Glauber dynamics of the Ising antiferromagnet in a field on the kagome lattice

Every site of the kagome lattice (each site has 4 neighbours) has a spin + or −. A configuration's weight has a factor 1/2 per bond with equal spins and 3 per +. At rate 1 each site is redrawn given the rest. Bound the generator's least nonzero decay rate Δ, for all large periodic systems whose sides are multiples of 6 cells.

All bounds and ranges are rounded outwards (lower limits down, upper ones up). The percentage width comes from the printed bounds.

Dobrushin's bound. A one-site difference between two coupled copies heals at rate 1. It spreads to a neighbour no faster than its influence, the total variation by which it changes that neighbour's law. So Δ ≥ 1 − Σ influence. Throughout, outside neighbours are treated as independent, even if shared or adjacent, which only adds cases. A site's law, as one neighbour (the partner) changes, with one row for each value of its odds:
other neighbours | odds +:− without the partner | P(+) if the partner is +, − | influence
+++ | 3:8 | 3/19, 3/7 | 36/133
++− | 3:2 | 3/7, 3/4 | 9/28
+−− | 6:1 | 3/4, 12/13 | 9/52
−−− | 24:1 | 12/13, 48/49 | 36/637
Here 1 − (4·9/28) is −2/7, so it fails.

Pairs. Minus the generator is a sum H of projectors hₓ = 1 − (conditional average over site x), which commute unless adjacent, so H² ≥ H + Σ{h,h′} over bonds. Also {h,h′} ≥ −c(h + h′), with c the two sites' maximal correlation given the rest. The largest distinct values:
their odds without each other | joint weights | c²
3:2, 3:2 | [[9,12], [12,4]] | 108²/(21·16·21·16) = 81/784
So the largest c equals the largest influence, and this gains nothing on Dobrushin.

Clusters. A semidefinite program shares the products in H² among the bonds and the connected sets of k sites, so that each set's Σb{h,h′} + Σah is ≥ 0 for every boundary. Then Δ ≥ 1 − Σa, summed over the sets that contain a site.
k | shapes | boundary cases | Δ ≥ (each a constant) | Δ ≥ (each a depends on the neighbours) | unknowns in the latter | seconds
2 | 1 | 10 | fails (≈ −0.29) | fails (≈ −0.10) | 8 | 0.02
3 | 2 | 50 | 0.377 | 0.406 | 37 | 0.1
4 | 2 | 136 | 0.385 | 0.411 | 68 | 0.9
5 | 4 | 517 | 0.404 | 0.426 | 154 | 23
Without the positive products of non-neighbours, k = 5 gives 0.420.

Upper bound. Δ ≤ ⟨H²⟩/⟨H⟩ for any test function. Take Σεₓuₓ, with u = 1, −1 on +, − and ε having phases in multiples of π/3 whose differences have mean cosine −1/2 (averaging over the pattern's symmetric images gives every such bond that mean). With dₓ = hₓuₓ, the ratio is 1 + 2Σ_bonds Re(ε*ε′)⟨dd′⟩/Σ_sites |ε|²⟨d²⟩. Each average lies between its extremes over all boundary conditions of a surrounding patch:
patch | ⟨d²⟩ | ⟨dd′⟩ | Δ ≤
7 sites (0.01 s) | 0.544 to 0.807 | 0.116 to 0.232 | 0.713
10 sites (0.01 s) | 0.569 to 0.79 | 0.128 to 0.22 | 0.676
14 sites (0.04 s) | 0.617 to 0.759 | 0.139 to 0.209 | 0.634
20 sites (0.5 s) | 0.679 to 0.751 | 0.154 to 0.203 | 0.590
Per cell, the last is 1 + (−6·0.154)/(3·0.751). So 0.426 ≤ Δ ≤ 0.590, a width of 28% of the upper bound.